The fourth electron miniband of a CdTe/CdMgTe superlattice with six layers in 16.9 nm

At zero in-plane momentum, an electron's envelope u(z) has H = −(d/dz) p (d/dz) + V, with p = (38.1/m) meV nm² for a relative mass m. These model layers repeat without end:

layer | material | d (nm) | V (meV) | m
1 | Cd0.7Mg0.3Te | 1.2 | 360 | 0.12
2 | CdTe | 5 | 0 | 0.1
3 | Cd0.7Mg0.3Te | 1.5 | 360 | 0.12
4 | CdTe | 4 | 0 | 0.1
5 | Cd0.7Mg0.3Te | 1.2 | 360 | 0.12
6 | CdTe | 4 | 0 | 0.1

Enclose miniband 4 for all Bloch vectors, in meV.

All bounds are rounded outwards (lower ones down, upper ones up). Widths, gaps and percentages come from the printed bounds.

A free (Neumann) cut lets u jump, so it can only lower the levels. A hard (Dirichlet) one forces u = 0, and can only raise them. Neither leaves any dependence on the Bloch vector. Cutting all six interfaces leaves boxes with levels V + p(jπ/d)², from j = 0 if free and j = 1 if hard. Here p ≈ 317.50, 381.00, 317.50, 381.00, 317.50, 381.00 and pπ²/d² ≈ 2176.1, 150.41, 1392.7, 235.02, 2176.1, 235.02. Rounded outwards, the free levels start 0, 0, 0, 150, 235 and the hard ones 151, 236, 236, 602, 941.

Cutting through the middles of layers 1, 3 and 5 leaves three wells.

between layers | lowest free levels ≥ | lowest hard levels ≤
1 and 3 | 50.9, 215.2, 511.3 | 92.5, 371.1, 838.3
3 and 5 | 65.7, 282.6 | 130.1, 523.2
5 and 1 | 62.1, 279.5 | 135.7, 545.8

Sorted, these put miniband 4 in [215.2, 371.1] and miniband 5 above 279.5, which doesn't separate them.

Each level is certified by a count. A layer's solution with end values u and w gives ⟨H − E⟩ = a(u² + w²) − 2buw, where q = √(|E − V|/p), a = pq cot qd and b = pq/sin qd (hyperbolic if E < V). Adding these forms gives an exact Schur complement, a cyclic matrix in which neighbouring interfaces couple by −b (the last by +b if u is antiperiodic). So the levels below E number Σ ⌊qd/π⌋, over layers with E > V, plus that matrix's negative pivots (Wittrick–Williams).

By Floquet theory the bottom of miniband 4 is the fourth antiperiodic level. At E = 247.1, with p and q unrounded in the later columns:

layer | E − V | q | qd | a | b
1 | −112.9 | 0.5963 | 0.716 | 308.27 | 243.28
2 | 247.1 | 0.8053 | 4.027 | 251.05 | −396.45
3 | −112.9 | 0.5963 | 0.894 | 265.32 | 185.87
4 | 247.1 | 0.8053 | 3.221 | 3840.34 | −3852.58
5 | −112.9 | 0.5963 | 0.716 | 308.27 | 243.28
6 | 247.1 | 0.8053 | 3.221 | 3840.34 | −3852.58

From the interface before layer 1, the diagonal is 4148.61, 559.32, 516.37, 4105.66, 4148.61, 4148.61 and the corner entry −3852.58. These rounded entries have pivots 4149, 545, 228, 3954, 395, 0.58, of the same signs as the exact ones, so the count is 3 + 0 = 3 and the bottom is above 247.1.

The top of miniband 4 is the fourth periodic level. At E = 272.6:

layer | E − V | q | qd | a | b
1 | −87.4 | 0.5247 | 0.630 | 298.653 | 247.879
2 | 272.6 | 0.8459 | 4.229 | 169.039 | −363.916
3 | −87.4 | 0.5247 | 0.787 | 253.662 | 191.299
4 | 272.6 | 0.8459 | 3.383 | 1306.384 | −1345.548
5 | −87.4 | 0.5247 | 0.630 | 298.653 | 247.879
6 | 272.6 | 0.8459 | 3.383 | 1306.384 | −1345.548

From the interface before layer 1, the diagonal is 1605.037, 467.692, 422.701, 1560.046, 1605.037, 1605.037 and the corner entry 1345.548. These rounded entries have pivots 1605, 429, 114, 1240, 145, −0.82, of the same signs as the exact ones, so the count is 3 + 1 = 4 and the top is below 272.6.

Bisecting on the same count gives the levels for each choice of cut:

cut at | bottom ≥ | top ≤ | excess over the last row's width | time
every interface | 150 | 602 | 1675% | –
every barrier | 215.2 | 371.1 | 512% | 0.6 s
middle of layer 1 only | 236.5 | 298.6 | 144% | 0.1 s on average
middle of layer 2 only | 121 | 273 | 497% | –
middle of layer 3 only | 239.2 | 290.2 | 100% | –
middle of layer 4 only | 123 | 318 | 666% | –
middle of layer 5 only | 247.02 | 272.89 | 1.6% | –
middle of layer 6 only | 123 | 313 | 646% | –
no cut | 247.13 | 272.59 | – | 74 ms

The free cut in layer 1 loses about 11 at the bottom. Adding γu² just after it and subtracting γu² just before it changes nothing in the uncut crystal, but makes the bound 244.02 at γ = 54, 247.12 at γ = 110 and 227.48 at γ = 210 meV nm. These γ are chosen from the uncut crystal's edge state, as about half, once and twice its p(du/dz)/u ≈ 107 there.

With no cut, the bottom is also at most 247.14 and the top at least 272.58, so the width lies in [25.44, 25.46]. Miniband 3 ends in [121.42, 121.43], so the gap below lies in [125.70, 125.72]. Miniband 5 starts in [320.89, 320.90], so the gap above lies in [48.30, 48.32].